Boundary terms in a cluster bound for the Kondo lattice model on the simple cubic lattice at n = 3/5

Spin-½ electrons move on an infinite three-dimensional lattice. Each site i also has a localized spin ½, labelled i′. The bond vectors, in the lattice basis, are (1,0,0), (0,1,0), (0,0,1). Each site has six bonds.

  H = −Σ_bonds t T_ij + Σ_sites J_K S_i·S_i′,

with T_ij = Σ_σ (c†_iσ c_jσ + h.c.), n_i = n_i↑ + n_i↓ and S_i the spin at i. Here t = 1 and J_K = 0.5. There are n = 3/5 electrons per site, and e is the ground-state energy per site.

Take the cluster 000 001 010 100, with sites numbered 1 to 4 in that order. Sites are named by position, so 100 is the site at (1,0,0). Which equalities between the means of equivalent operators raise its lower bound on e most, starting from equal weights?

Bounds are rounded outwards (lower ones down, upper ones up). Gaps and percentages come from the printed numbers.

Averaging a ground state over the lattice's symmetries keeps its energy and gives equivalent terms equal means. So if a cluster operator h has the same total coefficient, for each type of term, as one cell of H − μ Σ n_i, then e − 0.6μ = ⟨h⟩, which is at least the lowest level λ of h over all sectors of particle number and Sᶻ. Each bound has its own best μ, and a cluster's means refer to a mixture of the lowest states of h with the right density. The cluster has the bonds 12 13 14. Equal weights give
  h = −(T_12 + T_13 + T_14) + 0.125(S_1·S_1′ + S_2·S_2′ + S_3·S_3′ + S_4·S_4′) − μ[0.25(n_1 + n_2 + n_3 + n_4)],
and e ≥ −3.5043 at μ ≈ −0.38. The largest sector has 346 states. Some of the means that should agree are (uncertified)
  S_1·S_1′ −0.008, S_2·S_2′ −0.112;
  n_1 0.999, n_2 0.467.

Upper bounds come from trial states. Uncorrelated sites, filled at random so as to minimize just the on-site terms, have energy −0.225. A Fermi sea among frozen local spins (a net spin of 0.48 per site) gives e ≤ −1.7252. Separate rods holding 1/2 of the bonds, in matrix-product states of bond dimension 50, give e ≤ −1.2282. A gap is the distance from a lower bound to −1.7252, relative to the energy −0.225 + 1.7252 = 1.5002 gained over the uncorrelated sites.

If operators F and G are equivalent in the lattice, a multiple of F − G may be added to h, and the best one forces ⟨F⟩ = ⟨G⟩. Below, operators are averaged over the permutations generated by (3 4) and (2 3). We write d_i = n_i↑ n_i↓, X_ij = Σ_σ (c†_iσ c_jσ + h.c.) n_i,−σ and S_ij = ½ c†_i σ c_j + h.c. (σ being the Pauli matrices). For the five types of operator whose means disagree most, among simple ones on up to three orbitals, imposing just the most violated relation gives
  n_1 − n_2, with mean 0.532: e ≥ −3.2174;
  X_12 − X_21, with mean 0.310: e ≥ −3.2984;
  d_1 − d_2, with mean 0.201: e ≥ −3.3429;
  S_1·S_1′ − S_2·S_2′, with mean 0.104: e ≥ −3.4714;
  n_2 S_1·S_1′ − n_1 S_2·S_2′, with mean 0.102: e ≥ −3.4680.
Each step below makes such trials and keeps the best, reoptimizing all coefficients. An arrow is a translation, and ~ another symmetry.
step | F | G | their sites | ⟨F⟩, ⟨G⟩ before | both after | lower bound | its rise as a share of the starting gap
1 | n_1 | n_2 | 000 → 001 | 0.999, 0.467 | 0.600 | −3.2174 | 16%
2 | S_1·S_1′ | S_2·S_2′ | 000 → 001 | −0.007, −0.125 | −0.023 | −3.1805 | 2.1%
3 | S_2′·S_12 | S_1′·S_12 | 001 000 ~ 000 001 | 0.002, −0.011 | −0.010 | −3.1799 | 0.03%
4 | n_1 S_1′·S_2′ | n_2 S_1′·S_2′ | 000 001 ~ 001 000 | 0.141, 0.126 | 0.143 | −3.1799 | 0%

Steps 3 and 4 bring in operators that h did not contain. Rounded to three decimals, which removes step 4, the final certificate, at μ = −1.522, adds to h
  1.141(n_1 − n_2) + 0.378(S_1·S_1′ − S_2·S_2′) + 0.171(S_2′·S_12 − S_1′·S_12).
With 0, 1, 2, … electrons the lowest levels are about 0.00, −1.20, −2.267, −2.267, −2.266, −2.266, −2.266, 0.05, 3.04. The proved minimum gives e ≥ −2.2667 − 1.522 × 0.6 = −3.1799.

Optimizing the weights of H's terms imposes 2 relations and gives −3.1805. Whole families (on any orbitals, primed or not) add to that:
family | more relations | lower bound | share of that gap closed
+ the families on up to two orbitals together | 4 | −3.1805 | 0%
+ the families on up to three orbitals together | 11 | −3.1799 | 0.04%
The families S_k·S_ij, n_k S_i·S_j, d_i, S_i·S_j, X_ij, n_i d_j and d_k S_i·S_j, with eleven relations in all, gain next to nothing alone and have no row. The last row took 0.6 s from a warm start, and the four chosen relations reach 100% of its gain over their starting point.

The gap 1.4547 of the best bound splits among the terms of H by the difference of their uncertified means:
term | coefficient per site | mean in the bound | in the best trial state | part of the gap
S_i·S_i′ | 0.5 | −0.0204 | −0.0100 | 0.005
T_ij | −3 | 1.0566 | 0.5734 | 1.450

Result: −3.1799 ≤ e ≤ −1.7252, a gap of 97%. The lower bound comes from step 4, as worked above.